# Completing a square for each off-diagonal term: one Cl–O σ bond and one lone pair of dichlorine monoxide

Dichlorine monoxide (Cl₂O, SMILES ClOCl, with its heavy atoms numbered from the left). Bond lengths in Å: O–Cl3 1.69. We keep 4 electrons in 3 localized RHF/cc-pVDZ orbitals, and freeze the other 38. Filled in the mean field: 1 = σ(O–Cl3), 2 = p(O). Empty: 3 = σ*(O–Cl3).

H = Σ h_pq E_pq + ½ Σ (pq|rs) (E_pq E_rs − δ_qr E_ps), where E_pq = a†_p↑ a_q↑ + a†_p↓ a_q↓. It is defined by these rounded integrals, in units of 10 millihartree, with h_pq = h_qp and (pq|rs) = (qp|rs) = (rs|pq). Any others are zero.
h11 = −274, h22 = −254, h33 = −184, h13 = −47
(11|11) = 70, (11|22) = 59, (11|33) = 58, (22|22) = 79, (22|33) = 51, (33|33) = 54
(12|12) = 4, (13|13) = 17, (23|23) = 2
(11|13) = 10, (22|13) = 20, (33|13) = 5
(12|23) = 3

Proved bounds are rounded outwards, the gaps between them come from the printed numbers, and a number after “at most” is rounded up. Means, estimates and other approximate numbers below are rounded one at a time, so a list of them can miss its exact total in the last digit, and one that shows as zero may just be small. The bounds and gains that are used to compare choices come from unrounded coefficients, so a proof with rounded ones can differ from them. Choices that are combined are tuned again together, so their gains do not simply add.

The aim is to bound the lowest energy E with two up and two down electrons from below, by using the Cauchy–Schwarz inequality to trade every term that moves electrons for terms that only count them.

## A trial state

H is small enough to diagonalize numerically, so we use the ground state and its energy to choose a short trial state, allowing up to nine configurations and 30 determinants in all. For an upper bound, mix these configurations, where |220⟩ means a†_1↑ a†_1↓ a†_2↑ a†_2↓ acting on the vacuum, and so on:
φ1 = |220⟩
φ2 = |022⟩
The determinant |220⟩ has the energy −2·274 − 2·254 + 70 + 79 + 4·59 − 2·4 = −679. By the Slater–Condon rules, the lower triangle of ⟨φi|H + 679|φj⟩ is
φ1: 0
φ2: 17, 136
Take ψ = 50 φ1 − 6 φ2. Then ⟨ψ|H + 679|ψ⟩ = −5304 and ⟨ψ|ψ⟩ = 2536, so E ≤ −679 − 5304/2536 ≤ −681.09.

## The terms to pay for

Write a1 = a_1↑ and b1 = a_1↓, x1 = a1†a1 and y1 = b1†b1 for their occupations, x1′ = 1 − x1, and so on. Let D be the part of H that is diagonal in these occupations. The ground state can be taken even or odd under reversing all spins. Then a term and its mirror image have the same mean, so we add their coefficients, and we average over each determinant and its mirror image. Measured from −679, D has the values
|220⟩ 0, |2↑↓⟩ 27, |↑2↓⟩ 64, |202⟩ 85, |↑↓2⟩ 95, |022⟩ 136

The amplitude of a single hop can depend on the other occupations. Wherever the hop can act, we can rewrite it by using x + x′ = 1 and the fixed numbers of electrons: the x′ add up to 1 and the y′ add up to 1. We choose the form whose pieces will be cheapest, which usually means factors that are rarely 1 in ψ:
a3†a1: −94 + 20 y1 + 34 x2 + 40 y2 + 10 y3 becomes −10 y1′ − 30 y2′

The rest of H is then Σ t (X + X†), with these terms.

| term | X | t | 2t ⟨X⟩ in ψ |
| --- | --- | --- | --- |
| 1 | a1†b2†b1a2 | 4 | 0.00 |
| 2 | a1†b3†b2a2 | 6 | 0.00 |
| 3 | a1†b3†b1a3 | 17 | 0.00 |
| 4 | a2†b2†b1a1 | 4 | 0.00 |
| 5 | a2†b3†b2a1 | 6 | 0.00 |
| 6 | a2†b3†b2a3 | 2 | 0.00 |
| 7 | a3†b3†b1a1 | 17 | −4.02 |
| 8 | a3†b3†b2a2 | 2 | 0.00 |
| 9 | y1′a3†a1 | −10 | 0.00 |
| 10 | y2′a3†a1 | −30 | 0.00 |

## Choosing how to factor each term

If X = ±A†B, and α and β are positive with αβ ≥ t², then
α A†A + β B†B + t (X + X†) = (αA ± tB)†(αA ± tB)/α + (β − t²/α) B†B ≥ 0.
So the term can be traded for −α A†A − β B†B, which is diagonal. In a state where these two have the means p and q, the best ratio is α/β = q/p, and the trade costs 2|t| √(pq). We want the factoring with the smallest pq, among those with at most two fermion operators in each factor. To estimate p and q, use ψ, adding 0.001 to the probability of every determinant, without normalizing again, so that none is free.

Term 2, a1†b3†b2a2:
(b3a1)†(b2a2): ⟨x1y3⟩ ≈ 0.004 and ⟨x2y2⟩ ≈ 1.004, which costs about 0.76
−(b2†a1)†(b3†a2): ⟨x1y2′⟩ ≈ 0.002 and ⟨x2y3′⟩ ≈ 0.988, which costs about 0.53
(a2†a1)†(b3†b2): ⟨x1x2′⟩ ≈ 0.003 and ⟨y2y3′⟩ ≈ 0.989, which costs about 0.65
(b2†b3)†(a1†a2): ⟨y2′y3⟩ ≈ 0.003 and ⟨x1′x2⟩ ≈ 0.017, which costs about 0.09
−(a2†b3)†(a1†b2): ⟨x2′y3⟩ ≈ 0.002 and ⟨x1′y2⟩ ≈ 0.016, which costs about 0.07
(a2†b2†)†(a1†b3†): ⟨x2′y2′⟩ ≈ 0.001 and ⟨x1′y3′⟩ ≈ 0.001, which costs about 0.01
Take (a2†b2†)†(a1†b3†).

Term 7, a3†b3†b1a1:
(b3a3)†(b1a1): ⟨x3y3⟩ ≈ 0.0182 and ⟨x1y1⟩ ≈ 0.9898, which costs about 4.56
−(b1†a3)†(b3†a1): ⟨x3y1′⟩ ≈ 0.0162 and ⟨x1y3′⟩ ≈ 0.9878, which costs about 4.30
(a1†a3)†(b3†b1): ⟨x1′x3⟩ ≈ 0.0172 and ⟨y1y3′⟩ ≈ 0.9888, which costs about 4.43
(b1†b3)†(a3†a1): ⟨y1′y3⟩ ≈ 0.0172 and ⟨x1x3′⟩ ≈ 0.9888, which costs about 4.43
−(a1†b3)†(a3†b1): ⟨x1′y3⟩ ≈ 0.0162 and ⟨x3′y1⟩ ≈ 0.9878, which costs about 4.30
(a1†b1†)†(a3†b3†): ⟨x1′y1′⟩ ≈ 0.0152 and ⟨x3′y3′⟩ ≈ 0.9868, which costs about 4.16
Take (a1†b1†)†(a3†b3†).

Term 9, y1′a3†a1:
(b1†a3)†(b1†a1): ⟨x3y1′⟩ ≈ 0.016 and ⟨x1y1′⟩ ≈ 0.002, which costs about 0.11
−(a1†b1†)†(a3†b1†): ⟨x1′y1′⟩ ≈ 0.015 and ⟨x3′y1′⟩ ≈ 0.001, which costs about 0.08
(y1′)†(a3†a1): ⟨y1′⟩ ≈ 0.0172 and ⟨x1x3′⟩ ≈ 0.9888, which costs about 2.61
(a1†a3)†(y1′): ⟨x1′x3⟩ ≈ 0.017 and ⟨y1′⟩ ≈ 0.017, which costs about 0.34
Take −(a1†b1†)†(a3†b1†).

Term 10, y2′a3†a1:
(b2†a3)†(b2†a1): ⟨x3y2′⟩ ≈ 0.002 and ⟨x1y2′⟩ ≈ 0.002, which costs about 0.12
−(a1†b2†)†(a3†b2†): ⟨x1′y2′⟩ ≈ 0.001 and ⟨x3′y2′⟩ ≈ 0.001, which costs about 0.06
(y2′)†(a3†a1): ⟨y2′⟩ ≈ 0.003 and ⟨x1x3′⟩ ≈ 0.989, which costs about 3.27
(a1†a3)†(y2′): ⟨x1′x3⟩ ≈ 0.017 and ⟨y2′⟩ ≈ 0.003, which costs about 0.43
Take −(a1†b2†)†(a3†b2†).

## Balancing the squares

Factor the other terms by the same rule. The bound will be the lowest value of what is left of D, so no determinant may be lowered too far. Each proof is tuned with a small margin for rounding and a slight preference for small α and β, which can lower its bound a little. With the ratios that suit ψ, |022⟩ would be left at about −4.6. Shifting the ratios numerically, to make the lowest value as high as possible, gives these.

| term | t | X | α A†A | β B†B | slack in ψ |
| --- | --- | --- | --- | --- | --- |
| 1 | 4 | (a2†b1†)†(a1†b2†) | 4 x2′y1′ | 4 x1′y2′ | 0.00 |
| 2 | 6 | (a2†b2†)†(a1†b3†) | 2.96 x2′y2′ | 12.2 x1′y3′ | 0.00 |
| 3 | 17 | (a3†b1†)†(a1†b3†) | 17 x3′y1′ | 17 x1′y3′ | 0.00 |
| 4 | 4 | (a1†b1†)†(a2†b2†) | 0.96 x1′y1′ | 16.8 x2′y2′ | 0.01 |
| 5 | 6 | (a1†b2†)†(a2†b3†) | 6 x1′y2′ | 6 x2′y3′ | 0.00 |
| 6 | 2 | (a3†b2†)†(a2†b3†) | 2 x3′y2′ | 2 x2′y3′ | 0.00 |
| 7 | 17 | (a1†b1†)†(a3†b3†) | 135 x1′y1′ | 2.15 x3′y3′ | 0.01 |
| 8 | 2 | (a2†b2†)†(a3†b3†) | 67 x2′y2′ | 0.06 x3′y3′ | 0.06 |
| 9 | −10 | −(a1†b1†)†(a3†b1†) | 1.17 x1′y1′ | 85.7 x3′y1′ | 0.02 |
| 10 | −30 | −(a1†b2†)†(a3†b2†) | 30 x1′y2′ | 30 x3′y2′ | 0.00 |

What is left of D is
|220⟩ −2.21, |2↑↓⟩ 7, |↑2↓⟩ −1.95, |202⟩ −1.76, |↑↓2⟩ 73, |022⟩ −1.13
Its lowest value gives E ≥ −679 − 2.21 = −681.21. That is at most 0.12 below the upper bound. The slacks in the table account for 0.10, and determinants that are left above the lowest for 0.02.

## Looking for better squares

No ratios can do much better with these squares, because they can't rule out a mixture of determinants with about these probabilities, each including its mirror image, in which the terms lower the energy by as much as the squares allow:
|220⟩ 0.983, |↑2↓⟩ 0.00041, |202⟩ 0.00087, |022⟩ 0.015
These are rounded, and any under 0.000001 are left out, so they may not add up to exactly 1.

A new square can help only if it rules that mixture out.
- Another factoring can help only if its pq is smaller for the mixture.
- Putting 1 = a†a + aa† between A† and B, for any spin orbital, gives factors with one more fermion operator, which lower fewer determinants.
- A square of two products lets its term lower the energy, whatever its sign in ψ. If the term doesn't really lower the energy, add a third product that cancels the other two on ψ. Its cross terms change other terms' coefficients.

For each term, we scan all the other factorings, and all the ways to insert 1 just once in its present factoring, to find which cost least for the mixture. We also scan the terms' factors for a third product that cancels well. The candidates are the most promising few of each kind, judged by their costs and by the terms' signs in ψ.

With the best unrounded ratios, the squares so far give about −681.18. Here are the candidates that the scan picks, with costs from the unrounded probabilities, and each with the rise from that when all the ratios are balanced again (computed, not proved).
1. Factor some of term 1 as −(b1†a1)†(b2†a2). Its cost for the mixture goes from 0.00 to 0.00. Rise: 0.00.
2. Factor some of term 3 as −(b1†a1)†(b3†a3). Its cost for the mixture goes from 0.01 to 0.01. Rise: 0.00.
3. Square a1†b1† + a2†b2† + 0.12 a3†b3† for term 4. That term's full cost for the mixture is 0.03, and it contributes 0.00 in ψ. Rise: 0.04.
We add them in turn, largest rise first, and keep up to four that each gain more than 0.03 plus 6% of the gap to the upper bound, both alone and on top of those already kept. If together they close less than 15% of that gap, we keep none.
Take candidate 3, for a bound of about −681.14.

We scan again, and try two candidates, but none raises the bound by as much as 0.01 (computed, not proved).

## The improved proof

With |A|² = A†A, subtract
4|a1†b1† + a2†b2† + 0.12 a3†b3†|², which takes 4 x1′y1′ + 4 x2′y2′ + 0.0576 x3′y3′ from D
That leaves t = 0 for term 4, t = 16.52 for term 7 and t = 1.52 for term 8.

| term | t | X | α A†A | β B†B | slack in ψ |
| --- | --- | --- | --- | --- | --- |
| 1 | 4 | (a2†b1†)†(a1†b2†) | 4 x2′y1′ | 4 x1′y2′ | 0.00 |
| 2 | 6 | (a2†b2†)†(a1†b3†) | 4.32 x2′y2′ | 8.34 x1′y3′ | 0.00 |
| 3 | 17 | (a3†b1†)†(a1†b3†) | 17 x3′y1′ | 17 x1′y3′ | 0.00 |
| 5 | 6 | (a1†b2†)†(a2†b3†) | 6 x1′y2′ | 6 x2′y3′ | 0.00 |
| 6 | 2 | (a3†b2†)†(a2†b3†) | 2 x3′y2′ | 2 x2′y3′ | 0.00 |
| 7 | 16.52 | (a1†b1†)†(a3†b3†) | 132 x1′y1′ | 2.07 x3′y3′ | 0.01 |
| 8 | 1.52 | (a2†b2†)†(a3†b3†) | 78 x2′y2′ | 0.03 x3′y3′ | 0.03 |
| 9 | −10 | −(a1†b1†)†(a3†b1†) | 1.12 x1′y1′ | 89.5 x3′y1′ | 0.02 |
| 10 | −30 | −(a1†b2†)†(a3†b2†) | 30 x1′y2′ | 30 x3′y2′ | 0.00 |

What is left of D is
|220⟩ −2.1576, |2↑↓⟩ 7, |↑2↓⟩ −1.92, |202⟩ −1.32, |↑↓2⟩ 73, |022⟩ −1.12
Its lowest value gives E ≥ −679 − 2.1576 = −681.1576. That is at most 0.07 below the upper bound. The slacks in the table account for 0.06, the squares of three products for 0.00, and determinants that are left above the lowest for 0.01.

## Result

So, rounding outwards, −681.16 ≤ E ≤ −681.09 is proved for this Hamiltonian. The window is 0.07 wide (about 0.70 millihartree), against the 2.09 by which the upper bound lies below the lowest determinant. Diagonalizing in floating point gives E ≈ −681.13, which isn't part of the proof.

# The same method for one Cl–O σ bond and one lone pair of dichlorine monoxide with its O–Cl3 bond stretched to 2.30 Å

Dichlorine monoxide (Cl₂O, SMILES ClOCl, with its heavy atoms numbered from the left), with its O–Cl3 bond stretched from 1.69 to 2.30 Å. We keep 4 electrons in 3 localized RHF/cc-pVDZ orbitals, and freeze the other 38. Filled in the mean field: 1 = σ(O–Cl3), 2 = p(O). Empty: 3 = σ*(O–Cl3).

H = Σ h_pq E_pq + ½ Σ (pq|rs) (E_pq E_rs − δ_qr E_ps), where E_pq = a†_p↑ a_q↑ + a†_p↓ a_q↓. It is defined by these rounded integrals, in units of 10 millihartree, with h_pq = h_qp and (pq|rs) = (qp|rs) = (rs|pq). Any others are zero.
h11 = −198, h22 = −237, h33 = −175, h13 = −51
(11|11) = 48, (11|22) = 49, (11|33) = 46, (22|22) = 81, (22|33) = 48, (33|33) = 47
(12|12) = 2, (13|13) = 19, (23|23) = 2
(11|13) = 7, (22|13) = 23, (33|13) = 6
(12|23) = 2

The aim is to bound the lowest energy E with two up and two down electrons from below, by using the Cauchy–Schwarz inequality to trade every term that moves electrons for terms that only count them.

## A trial state

H is small enough to diagonalize numerically, so we use the ground state and its energy to choose a short trial state, allowing up to nine configurations and 30 determinants in all. For an upper bound, mix these configurations, where |220⟩ means a†_1↑ a†_1↓ a†_2↑ a†_2↓ acting on the vacuum, and so on:
φ1 = |220⟩
φ2 = |022⟩
The determinant |220⟩ has the energy −2·198 − 2·237 + 48 + 81 + 4·49 − 2·2 = −549. By the Slater–Condon rules, the lower triangle of ⟨φi|H + 549|φj⟩ is
φ1: 0
φ2: 19, 41
Take ψ = 10 φ1 − 4 φ2. Then ⟨ψ|H + 549|ψ⟩ = −864 and ⟨ψ|ψ⟩ = 116, so E ≤ −549 − 864/116 ≤ −556.44.

## The terms to pay for

The ground state can be taken even or odd under reversing all spins. Then a term and its mirror image have the same mean, so we add their coefficients, and we average over each determinant and its mirror image. Measured from −549, D has the values
|220⟩ 0, |2↑↓⟩ 6, |↑2↓⟩ 19, |↑↓2⟩ 27, |022⟩ 41, |202⟩ 44

The amplitude of a single hop can depend on the other occupations. Wherever the hop can act, we can rewrite it by using x + x′ = 1 and the fixed numbers of electrons: the x′ add up to 1 and the y′ add up to 1. We choose the form whose pieces will be cheapest, which usually means factors that are rarely 1 in ψ:
a3†a1: −102 + 14 y1 + 42 x2 + 46 y2 + 12 y3 becomes −2 y1′ − 34 y2′

The rest of H is then Σ t (X + X†), with these terms.

| term | X | t | 2t ⟨X⟩ in ψ |
| --- | --- | --- | --- |
| 1 | a1†b2†b1a2 | 2 | 0.00 |
| 2 | a1†b3†b2a2 | 4 | 0.00 |
| 3 | a1†b3†b1a3 | 19 | 0.00 |
| 4 | a2†b2†b1a1 | 2 | 0.00 |
| 5 | a2†b3†b2a1 | 4 | 0.00 |
| 6 | a2†b3†b2a3 | 2 | 0.00 |
| 7 | a3†b3†b1a1 | 19 | −13.10 |
| 8 | a3†b3†b2a2 | 2 | 0.00 |
| 9 | y1′a3†a1 | −2 | 0.00 |
| 10 | y2′a3†a1 | −34 | 0.00 |

## Choosing how to factor each term

Term 2, a1†b3†b2a2:
(b3a1)†(b2a2): ⟨x1y3⟩ ≈ 0.004 and ⟨x2y2⟩ ≈ 1.004, which costs about 0.51
−(b2†a1)†(b3†a2): ⟨x1y2′⟩ ≈ 0.002 and ⟨x2y3′⟩ ≈ 0.864, which costs about 0.33
(a2†a1)†(b3†b2): ⟨x1x2′⟩ ≈ 0.003 and ⟨y2y3′⟩ ≈ 0.865, which costs about 0.41
(b2†b3)†(a1†a2): ⟨y2′y3⟩ ≈ 0.003 and ⟨x1′x2⟩ ≈ 0.141, which costs about 0.16
−(a2†b3)†(a1†b2): ⟨x2′y3⟩ ≈ 0.002 and ⟨x1′y2⟩ ≈ 0.140, which costs about 0.13
(a2†b2†)†(a1†b3†): ⟨x2′y2′⟩ ≈ 0.001 and ⟨x1′y3′⟩ ≈ 0.001, which costs about 0.01
Take (a2†b2†)†(a1†b3†).

Term 7, a3†b3†b1a1:
(b3a3)†(b1a1): ⟨x3y3⟩ ≈ 0.1419 and ⟨x1y1⟩ ≈ 0.8661, which costs about 13.32
−(b1†a3)†(b3†a1): ⟨x3y1′⟩ ≈ 0.1399 and ⟨x1y3′⟩ ≈ 0.8641, which costs about 13.21
(a1†a3)†(b3†b1): ⟨x1′x3⟩ ≈ 0.141 and ⟨y1y3′⟩ ≈ 0.865, which costs about 13.27
(b1†b3)†(a3†a1): ⟨y1′y3⟩ ≈ 0.141 and ⟨x1x3′⟩ ≈ 0.865, which costs about 13.27
−(a1†b3)†(a3†b1): ⟨x1′y3⟩ ≈ 0.1399 and ⟨x3′y1⟩ ≈ 0.8641, which costs about 13.21
(a1†b1†)†(a3†b3†): ⟨x1′y1′⟩ ≈ 0.139 and ⟨x3′y3′⟩ ≈ 0.863, which costs about 13.16
Take (a1†b1†)†(a3†b3†).

Term 9, y1′a3†a1:
(b1†a3)†(b1†a1): ⟨x3y1′⟩ ≈ 0.140 and ⟨x1y1′⟩ ≈ 0.002, which costs about 0.07
−(a1†b1†)†(a3†b1†): ⟨x1′y1′⟩ ≈ 0.139 and ⟨x3′y1′⟩ ≈ 0.001, which costs about 0.05
(y1′)†(a3†a1): ⟨y1′⟩ ≈ 0.141 and ⟨x1x3′⟩ ≈ 0.865, which costs about 1.40
(a1†a3)†(y1′): ⟨x1′x3⟩ ≈ 0.141 and ⟨y1′⟩ ≈ 0.141, which costs about 0.56
Take −(a1†b1†)†(a3†b1†).

Term 10, y2′a3†a1:
(b2†a3)†(b2†a1): ⟨x3y2′⟩ ≈ 0.002 and ⟨x1y2′⟩ ≈ 0.002, which costs about 0.14
−(a1†b2†)†(a3†b2†): ⟨x1′y2′⟩ ≈ 0.001 and ⟨x3′y2′⟩ ≈ 0.001, which costs about 0.07
(y2′)†(a3†a1): ⟨y2′⟩ ≈ 0.003 and ⟨x1x3′⟩ ≈ 0.865, which costs about 3.46
(a1†a3)†(y2′): ⟨x1′x3⟩ ≈ 0.141 and ⟨y2′⟩ ≈ 0.003, which costs about 1.40
Take −(a1†b2†)†(a3†b2†).

## Balancing the squares

Factor the other terms by the same rule. With the ratios that suit ψ, |202⟩ would be left at about −42.3. Shifting the ratios numerically, to make the lowest value as high as possible, gives these.

| term | t | X | α A†A | β B†B | slack in ψ |
| --- | --- | --- | --- | --- | --- |
| 1 | 2 | (a2†b1†)†(a1†b2†) | 2 x2′y1′ | 2 x1′y2′ | 0.00 |
| 2 | 4 | (a2†b2†)†(a1†b3†) | 4.56 x2′y2′ | 3.51 x1′y3′ | 0.00 |
| 3 | 19 | (a3†b1†)†(a1†b3†) | 19 x3′y1′ | 19 x1′y3′ | 0.00 |
| 4 | 2 | (a1†b1†)†(a2†b2†) | 0.31 x1′y1′ | 13 x2′y2′ | 0.04 |
| 5 | 4 | (a1†b2†)†(a2†b3†) | 6.52 x1′y2′ | 2.46 x2′y3′ | 0.00 |
| 6 | 2 | (a3†b2†)†(a2†b3†) | 2 x3′y2′ | 2 x2′y3′ | 0.00 |
| 7 | 19 | (a1†b1†)†(a3†b3†) | 47.8 x1′y1′ | 7.56 x3′y3′ | 0.01 |
| 8 | 2 | (a2†b2†)†(a3†b3†) | 33 x2′y2′ | 0.13 x3′y3′ | 0.11 |
| 9 | −2 | −(a1†b1†)†(a3†b1†) | 0.37 x1′y1′ | 11 x3′y1′ | 0.05 |
| 10 | −34 | −(a1†b2†)†(a3†b2†) | 55.5 x1′y2′ | 20.83 x3′y2′ | 0.00 |

What is left of D is
|220⟩ −7.69, |2↑↓⟩ −7.645, |↑2↓⟩ −7.255, |↑↓2⟩ −6.01, |022⟩ −7.48, |202⟩ −6.56
Its lowest value gives E ≥ −549 − 7.69 = −556.69. That is at most 0.25 below the upper bound. The slacks in the table account for 0.21, and determinants that are left above the lowest for 0.03. Rounding accounts for the remaining 0.01.

## Looking for better squares

No ratios can do much better with these squares, because they can't rule out a mixture of determinants with about these probabilities, each including its mirror image, in which the terms lower the energy by as much as the squares allow:
|220⟩ 0.855, |↑2↓⟩ 0.0078, |022⟩ 0.134, |202⟩ 0.0030
These are rounded, and any under 0.000001 are left out, so they may not add up to exactly 1.

With the best unrounded ratios, the squares so far give about −556.64. Here are the candidates that the scan picks, with costs from the unrounded probabilities, and each with the rise from that when all the ratios are balanced again (computed, not proved).
1. Factor some of term 1 as −(b1†a1)†(b2†a2). Its cost for the mixture goes from 0.00 to 0.00. Rise: 0.00.
2. Factor some of term 3 as −(b1†a1)†(b3†a3). Its cost for the mixture goes from 0.15 to 0.15. Rise: 0.00.
3. Square a1†b1† + a2†b2† + 0.4 a3†b3† for term 4. That term's full cost for the mixture is 0.08, and it contributes 0.00 in ψ. Rise: 0.12.
4. Square a2†b2† + a3†b3† + 2.5 a1†b1† for term 8. That term's full cost for the mixture is 0.20, and it contributes 0.00 in ψ. Rise: 0.12.
Take candidate 4, for a bound of about −556.52.

We scan again, and try three candidates, but none raises the bound by as much as 0.01 (computed, not proved).

## The improved proof

With |A|² = A†A, subtract
2|a2†b2† + a3†b3† + 2.5 a1†b1†|², which takes 2 x2′y2′ + 2 x3′y3′ + 12.5 x1′y1′ from D
That leaves t = −3 for term 4, t = 14 for term 7 and t = 0 for term 8.

| term | t | X | α A†A | β B†B | slack in ψ |
| --- | --- | --- | --- | --- | --- |
| 1 | 2 | (a2†b1†)†(a1†b2†) | 2 x2′y1′ | 2 x1′y2′ | 0.00 |
| 2 | 4 | (a2†b2†)†(a1†b3†) | 8.38 x2′y2′ | 1.91 x1′y3′ | 0.00 |
| 3 | 19 | (a3†b1†)†(a1†b3†) | 19 x3′y1′ | 19 x1′y3′ | 0.00 |
| 4 | −3 | (a1†b1†)†(a2†b2†) | 0.22 x1′y1′ | 41 x2′y2′ | 0.03 |
| 5 | 4 | (a1†b2†)†(a2†b3†) | 6.59 x1′y2′ | 2.43 x2′y3′ | 0.00 |
| 6 | 2 | (a3†b2†)†(a2†b3†) | 2 x3′y2′ | 2 x2′y3′ | 0.00 |
| 7 | 14 | (a1†b1†)†(a3†b3†) | 35.3 x1′y1′ | 5.56 x3′y3′ | 0.01 |
| 9 | −2 | −(a1†b1†)†(a3†b1†) | 0.31 x1′y1′ | 13 x3′y1′ | 0.04 |
| 10 | −34 | −(a1†b2†)†(a3†b2†) | 56 x1′y2′ | 20.65 x3′y2′ | 0.00 |

What is left of D is
|220⟩ −7.56, |2↑↓⟩ −7.54, |↑2↓⟩ −7.455, |↑↓2⟩ −6.295, |022⟩ −7.33, |202⟩ −7.38
Its lowest value gives E ≥ −549 − 7.56 = −556.56. That is at most 0.12 below the upper bound. The slacks in the table account for 0.08, the squares of three products for 0.00, and determinants that are left above the lowest for 0.03. Rounding accounts for the remaining 0.01.

## Result

So −556.56 ≤ E ≤ −556.44 is proved for this Hamiltonian. The window is 0.12 wide (about 1.2 millihartree), against the 7.44 by which the upper bound lies below the lowest determinant. Diagonalizing in floating point gives E ≈ −556.48, which isn't part of the proof.

# The same method for 4 electrons in 3 orbitals of dichlorine monoxide with its O–Cl3 bond stretched to 4.05 Å

Dichlorine monoxide (Cl₂O, SMILES ClOCl, with its heavy atoms numbered from the left), with its O–Cl3 bond stretched from 1.69 to 4.05 Å. Bond lengths in Å: Cl1–O 1.69. We keep 4 electrons in 3 localized RHF/cc-pVDZ orbitals, and freeze the other 38. Filled in the mean field: 1 = σ(O–Cl3), 2 = p(O). Empty: 3 = σ*(Cl1–O–Cl3).

H = Σ h_pq E_pq + ½ Σ (pq|rs) (E_pq E_rs − δ_qr E_ps), where E_pq = a†_p↑ a_q↑ + a†_p↓ a_q↓. It is defined by these rounded integrals, in units of 10 millihartree, with h_pq = h_qp and (pq|rs) = (qp|rs) = (rs|pq). Any others are zero.
h11 = −159, h22 = −225, h33 = −152, h13 = −58
(11|11) = 38, (11|22) = 42, (11|33) = 37, (22|22) = 81, (22|33) = 41, (33|33) = 36
(12|12) = 2, (13|13) = 22, (23|23) = 2
(11|13) = 6, (22|13) = 27, (33|13) = 7
(12|23) = 2

The aim is to bound the lowest energy E with two up and two down electrons from below, by using the Cauchy–Schwarz inequality to trade every term that moves electrons for terms that only count them.

## A trial state

H is small enough to diagonalize numerically, so we use the ground state and its energy to choose a short trial state, allowing up to nine configurations and 30 determinants in all. For an upper bound, mix these configurations, where |220⟩ means a†_1↑ a†_1↓ a†_2↑ a†_2↓ acting on the vacuum, and so on:
φ1 = |220⟩
φ2 = |022⟩
The determinant |220⟩ has the energy −2·159 − 2·225 + 38 + 81 + 4·42 − 2·2 = −485. By the Slater–Condon rules, the lower triangle of ⟨φi|H + 485|φj⟩ is
φ1: 0
φ2: 22, 8
Take ψ = 20 φ1 − 17 φ2. Then ⟨ψ|H + 485|ψ⟩ = −12648 and ⟨ψ|ψ⟩ = 689, so E ≤ −485 − 12648/689 ≤ −503.35.

## The terms to pay for

The ground state can be taken even or odd under reversing all spins. Then a term and its mirror image have the same mean, so we add their coefficients, and we average over each determinant and its mirror image. Measured from −485, D has the values
|220⟩ 0, |2↑↓⟩ 3, |↑2↓⟩ 4, |↑↓2⟩ 7, |022⟩ 8, |202⟩ 41

The amplitude of a single hop can depend on the other occupations. Wherever the hop can act, we can rewrite it by using x + x′ = 1 and the fixed numbers of electrons: the x′ add up to 1 and the y′ add up to 1. We choose the form whose pieces will be cheapest, which usually means factors that are rarely 1 in ψ:
a3†a1: −116 + 12 y1 + 50 x2 + 54 y2 + 14 y3 becomes 2 y1′ − 40 y2′

The rest of H is then Σ t (X + X†), with these terms.

| term | X | t | 2t ⟨X⟩ in ψ |
| --- | --- | --- | --- |
| 1 | a1†b2†b1a2 | 2 | 0.00 |
| 2 | a1†b3†b2a2 | 4 | 0.00 |
| 3 | a1†b3†b1a3 | 22 | 0.00 |
| 4 | a2†b2†b1a1 | 2 | 0.00 |
| 5 | a2†b3†b2a1 | 4 | 0.00 |
| 6 | a2†b3†b2a3 | 2 | 0.00 |
| 7 | a3†b3†b1a1 | 22 | −21.71 |
| 8 | a3†b3†b2a2 | 2 | 0.00 |
| 9 | y1′a3†a1 | 2 | 0.00 |
| 10 | y2′a3†a1 | −40 | 0.00 |

## Choosing how to factor each term

Term 2, a1†b3†b2a2:
(b3a1)†(b2a2): ⟨x1y3⟩ ≈ 0.004 and ⟨x2y2⟩ ≈ 1.004, which costs about 0.51
−(b2†a1)†(b3†a2): ⟨x1y2′⟩ ≈ 0.002 and ⟨x2y3′⟩ ≈ 0.583, which costs about 0.27
(a2†a1)†(b3†b2): ⟨x1x2′⟩ ≈ 0.003 and ⟨y2y3′⟩ ≈ 0.584, which costs about 0.33
(b2†b3)†(a1†a2): ⟨y2′y3⟩ ≈ 0.003 and ⟨x1′x2⟩ ≈ 0.422, which costs about 0.28
−(a2†b3)†(a1†b2): ⟨x2′y3⟩ ≈ 0.002 and ⟨x1′y2⟩ ≈ 0.421, which costs about 0.23
(a2†b2†)†(a1†b3†): ⟨x2′y2′⟩ ≈ 0.001 and ⟨x1′y3′⟩ ≈ 0.001, which costs about 0.01
Take (a2†b2†)†(a1†b3†).

Term 7, a3†b3†b1a1:
(b3a3)†(b1a1): ⟨x3y3⟩ ≈ 0.423 and ⟨x1y1⟩ ≈ 0.585, which costs about 21.89
−(b1†a3)†(b3†a1): ⟨x3y1′⟩ ≈ 0.421 and ⟨x1y3′⟩ ≈ 0.583, which costs about 21.80
(a1†a3)†(b3†b1): ⟨x1′x3⟩ ≈ 0.4224 and ⟨y1y3′⟩ ≈ 0.5836, which costs about 21.85
(b1†b3)†(a3†a1): ⟨y1′y3⟩ ≈ 0.4224 and ⟨x1x3′⟩ ≈ 0.5836, which costs about 21.85
−(a1†b3)†(a3†b1): ⟨x1′y3⟩ ≈ 0.421 and ⟨x3′y1⟩ ≈ 0.583, which costs about 21.80
(a1†b1†)†(a3†b3†): ⟨x1′y1′⟩ ≈ 0.4204 and ⟨x3′y3′⟩ ≈ 0.5816, which costs about 21.76
Take (a1†b1†)†(a3†b3†).

Term 9, y1′a3†a1:
(b1†a3)†(b1†a1): ⟨x3y1′⟩ ≈ 0.421 and ⟨x1y1′⟩ ≈ 0.002, which costs about 0.12
−(a1†b1†)†(a3†b1†): ⟨x1′y1′⟩ ≈ 0.420 and ⟨x3′y1′⟩ ≈ 0.001, which costs about 0.08
(y1′)†(a3†a1): ⟨y1′⟩ ≈ 0.422 and ⟨x1x3′⟩ ≈ 0.584, which costs about 1.99
(a1†a3)†(y1′): ⟨x1′x3⟩ ≈ 0.422 and ⟨y1′⟩ ≈ 0.422, which costs about 1.69
Take −(a1†b1†)†(a3†b1†).

Term 10, y2′a3†a1:
(b2†a3)†(b2†a1): ⟨x3y2′⟩ ≈ 0.002 and ⟨x1y2′⟩ ≈ 0.002, which costs about 0.16
−(a1†b2†)†(a3†b2†): ⟨x1′y2′⟩ ≈ 0.001 and ⟨x3′y2′⟩ ≈ 0.001, which costs about 0.08
(y2′)†(a3†a1): ⟨y2′⟩ ≈ 0.003 and ⟨x1x3′⟩ ≈ 0.584, which costs about 3.35
(a1†a3)†(y2′): ⟨x1′x3⟩ ≈ 0.422 and ⟨y2′⟩ ≈ 0.003, which costs about 2.85
Take −(a1†b2†)†(a3†b2†).

## Balancing the squares

Factor the other terms by the same rule. With the ratios that suit ψ, |202⟩ would be left at about −52.2. Shifting the ratios numerically, to make the lowest value as high as possible, gives these.

| term | t | X | α A†A | β B†B | slack in ψ |
| --- | --- | --- | --- | --- | --- |
| 1 | 2 | (a2†b1†)†(a1†b2†) | 2 x2′y1′ | 2 x1′y2′ | 0.00 |
| 2 | 4 | (a2†b2†)†(a1†b3†) | 27 x2′y2′ | 0.6 x1′y3′ | 0.00 |
| 3 | 22 | (a3†b1†)†(a1†b3†) | 22 x3′y1′ | 22 x1′y3′ | 0.00 |
| 4 | 2 | (a1†b1†)†(a2†b2†) | 0.27 x1′y1′ | 15 x2′y2′ | 0.11 |
| 5 | 4 | (a1†b2†)†(a2†b3†) | 4.31 x1′y2′ | 3.72 x2′y3′ | 0.00 |
| 6 | 2 | (a3†b2†)†(a2†b3†) | 2 x3′y2′ | 2 x2′y3′ | 0.00 |
| 7 | 22 | (a1†b1†)†(a3†b3†) | 25.2 x1′y1′ | 19.21 x3′y3′ | 0.01 |
| 8 | 2 | (a2†b2†)†(a3†b3†) | 17 x2′y2′ | 0.24 x3′y3′ | 0.14 |
| 9 | 2 | −(a1†b1†)†(a3†b1†) | 1.85 x1′y1′ | 2.17 x3′y1′ | 0.78 |
| 10 | −40 | −(a1†b2†)†(a3†b2†) | 43.1 x1′y2′ | 37.13 x3′y2′ | 0.00 |

What is left of D is
|220⟩ −19.45, |2↑↓⟩ −19.425, |↑2↓⟩ −19.385, |↑↓2⟩ −18.705, |022⟩ −19.32, |202⟩ −18
Its lowest value gives E ≥ −485 − 19.45 = −504.45. That is at most 1.10 below the upper bound. The slacks in the table account for 1.04, and determinants that are left above the lowest for 0.05. Rounding accounts for the remaining 0.01.

## Looking for better squares

No ratios can do much better with these squares, because they can't rule out a mixture of determinants with about these probabilities, each including its mirror image, in which the terms lower the energy by as much as the squares allow:
|220⟩ 0.328, |↑2↓⟩ 0.419, |022⟩ 0.249, |202⟩ 0.0043
These are rounded, and any under 0.000001 are left out, so they may not add up to exactly 1.

With the best unrounded ratios, the squares so far give about −504.38. Here are the candidates that the scan picks, with costs from the unrounded probabilities, and each with the rise from that when all the ratios are balanced again (computed, not proved).
1. Factor some of term 3 as −(b1†a1)†(b3†a3). Its cost for the mixture goes from 9.21 to 9.21. Rise: 0.00.
2. Square a1†b1† + a2†b2† + 0.85 a3†b3† for term 4. That term's full cost for the mixture is 0.13, and it contributes 0.00 in ψ. Rise: 0.19.
3. Factor some of term 7 as −(b1†a3)†(b3†a1). Its cost for the mixture goes from 12.57 to 12.57. Rise: 0.00.
4. Square a2†b2† + a3†b3† + 1.2 a1†b1† for term 8. That term's full cost for the mixture is 0.15, and it contributes 0.00 in ψ. Rise: 0.19.
Take candidate 2, for a bound of about −504.19.

We scan again, and try three candidates, but none raises the bound by as much as 0.01 (computed, not proved).

## The improved proof

With |A|² = A†A, subtract
2|a1†b1† + a2†b2† + 0.85 a3†b3†|², which takes 2 x1′y1′ + 2 x2′y2′ + 1.445 x3′y3′ from D
That leaves t = 0 for term 4, t = 20.3 for term 7 and t = 0.3 for term 8.

| term | t | X | α A†A | β B†B | slack in ψ |
| --- | --- | --- | --- | --- | --- |
| 1 | 2 | (a2†b1†)†(a1†b2†) | 2 x2′y1′ | 2 x1′y2′ | 0.00 |
| 2 | 4 | (a2†b2†)†(a1†b3†) | 53 x2′y2′ | 0.31 x1′y3′ | 0.00 |
| 3 | 22 | (a3†b1†)†(a1†b3†) | 22 x3′y1′ | 22 x1′y3′ | 0.00 |
| 5 | 4 | (a1†b2†)†(a2†b3†) | 4.35 x1′y2′ | 3.68 x2′y3′ | 0.00 |
| 6 | 2 | (a3†b2†)†(a2†b3†) | 2 x3′y2′ | 2 x2′y3′ | 0.00 |
| 7 | 20.3 | (a1†b1†)†(a3†b3†) | 23.2 x1′y1′ | 17.77 x3′y3′ | 0.01 |
| 8 | 0.3 | (a2†b2†)†(a3†b3†) | 4.7 x2′y2′ | 0.02 x3′y3′ | 0.01 |
| 9 | 2 | −(a1†b1†)†(a3†b1†) | 1.95 x1′y1′ | 2.06 x3′y1′ | 0.82 |
| 10 | −40 | −(a1†b2†)†(a3†b2†) | 43.5 x1′y2′ | 36.79 x3′y2′ | 0.00 |

What is left of D is
|220⟩ −19.235, |2↑↓⟩ −19.235, |↑2↓⟩ −19.185, |↑↓2⟩ −18.925, |022⟩ −19.15, |202⟩ −18.7
Its lowest value gives E ≥ −485 − 19.235 = −504.235. That is at most 0.89 below the upper bound. The slacks in the table account for 0.84, the squares of three products for 0.00, and determinants that are left above the lowest for 0.04. Rounding accounts for the remaining 0.01.

## Result

So, rounding outwards, −504.24 ≤ E ≤ −503.35 is proved for this Hamiltonian. The window is 0.89 wide (about 8.9 millihartree), against the 18.35 by which the upper bound lies below the lowest determinant. Diagonalizing in floating point gives E ≈ −503.38, which isn't part of the proof.